Temple's bound for an excited level of LiHeH₄⁸⁺ as a hexagon

Nuclei 1–6, of charges 1, 1, 2, 1, 3, 1, are fixed in order around a regular hexagon of side 1.2 about the origin of the xy plane, with 1 on the x axis. An electron in ℝ³, at distances r₁, …, r₆ from them, has H = −½Δ − 1/r₁ − 1/r₂ − 2/r₃ − 1/r₄ − 3/r₅ − 1/r₆ in atomic units. We enclose the lowest level E that transforms like z under Cs, about the centroid, from a trial function's mean ⟨H⟩ and variance σ².

Bounds are rounded outwards (lower ones down, upper ones up), and gaps come from the printed numbers. Each basis's ⟨H⟩ and Eckart's numerator are rounded up, and ρ and Eckart's denominator down.

The point group is Cs, and no two sites are equivalent. The distances, which the sums use unrounded, are
site | to 1 | to 2 | to 3 | to 4 | to 5 | to 6 | others' charge/distance, summed
1 | 0 | 1.2 | 2.08 | 2.4 | 2.08 | 1.2 | 4.49
2 | 1.2 | 0 | 1.2 | 2.08 | 2.4 | 2.08 | 4.71
3 | 2.08 | 1.2 | 0 | 1.2 | 2.08 | 2.4 | 4.01
4 | 2.4 | 2.08 | 1.2 | 0 | 1.2 | 2.08 | 5.55
5 | 2.08 | 2.4 | 2.08 | 1.2 | 0 | 1.2 | 3.53
6 | 1.2 | 2.08 | 2.4 | 2.08 | 1.2 | 0 | 5.13

All trial functions below have E's symmetry. If ρ is at most the next level of that symmetry, then ⟨(H−E)(H−ρ)⟩ ≥ 0, so E ≥ ⟨H⟩ − σ²/(ρ − ⟨H⟩) once ⟨H⟩ < ρ. Birman–Schwinger with N Sturmian shells on each of the 6 sites and a bounded tail certifies these floors under the first three such levels:
N | lowest | second | third | time
2 | −6.18 | −5.62 | −5.15 | 40 ms
4 | −4.45 | −3.67 | −3.30 | 30 ms
6 | −4.35 | −3.48 | −3.19 | 80 ms
8 | −4.33 | −3.46 | −3.19 | 0.3 s
11 | −4.325 | −3.444 | −3.179 | 3.0 s
So take ρ = −3.45.

Now give each site Gaussians with exponents 0.04×2.5ʲ, j = 0–16 for p, 0–7 for d and 2–5 for f, and keep their combinations of that symmetry; the interval integrals take 32 s. Temple uses the Ritz vector, and Lehmann's bound is Temple's maximized over the basis, which grows in j or in angular momentum, whichever gives the smaller σ². The split is the percentage of σ² within 0.06 of a site, from 0.06 to 0.6, and beyond 0.6 (uncertified).
basis | size | ⟨H⟩ | σ² ≤ | split | Temple | Lehmann | its gap/(−E)
p, j≤4 | 30 | −4.192 | 0.482 | 1/40/59 | −4.85 | −4.78 | 14%
pd, j≤4 | 90 | −4.304 | 0.236 | 1/67/32 | −4.59 | −4.50 | 4.5%
pd, j≤6 | 126 | −4.3145 | 0.0693 | 5/29/66 | −4.395 | −4.386 | 1.7%
pdf, j≤6 | 198 | −4.3223 | 0.0276 | 13/67/20 | −4.354 | −4.345 | 0.53%
pdf, j≤8 | 222 | −4.32245 | 0.00767 | 16/16/68 | −4.3313 | −4.3298 | 0.17%
pdf, j≤11 | 240 | −4.32245 | 0.00616 | 1/14/85 | −4.3296 | −4.3276 | 0.12%
pdf, j≤16 | 270 | −4.32245 | 0.00617 | 1/14/85 | −4.3296 | −4.3275 | 0.12%
In the last row Temple's bound is 0.00617/0.872 ≈ 0.0071 under ⟨H⟩, and doesn't beat the Sturmian floor −4.325.

Raising the top exponent from 9.8 to 61 divides σ² by 3.6 and lifts Temple's bound by 0.023, while the unrounded ⟨H⟩ moves by 0.0001. In the row pd, j≤4, Lehmann's vector cuts Temple's error, measured from −4.32245, 1.5-fold although only 83% of it is the wanted state; 16% is the last row's second Ritz state, at −3.44.

Leaving out some of the 270 functions moves the two unrounded bounds as follows:
left out | ⟨H⟩ rises by | Lehmann falls by
j>8 | 1.4×10⁻⁶ | 0.0023
exponents up to 0.1 | 7.9×10⁻⁶ | 6.9×10⁻⁵
d | 0.025 | 0.10
f | 0.0077 | 0.017
those on {1} | 0.00012 | 0.0011
those on {2} | 0.00015 | 0.00046
those on {3} | 0.0020 | 0.0020
those on {4} | 0.0015 | 0.015
those on {5} | 0.031 | 0.031
those on {6} | 0.00062 | 0.0073

The second level's floor from N = 2, −5.62, is under E itself and can't serve as ρ. With ρ = −3.67 from N = 4, Temple's last gap would be 0.0095 in place of 0.0071. Lehmann's method with two levels under ρ = −3.18 gives E ≥ −4.3261. Its floor for the second level of this symmetry is no better than the Sturmian one, which, with the second Ritz value, puts that level in [−3.4440, −3.4412], which is [0.8784, 0.8838] above E. By Eckart's inequality, at most (⟨H⟩ − E)/(ρ − E) ≤ 0.0026/0.875 ≤ 0.0030 of the last Ritz vector's squared norm lies outside the true state. Altogether −4.325 ≤ E ≤ −4.32245.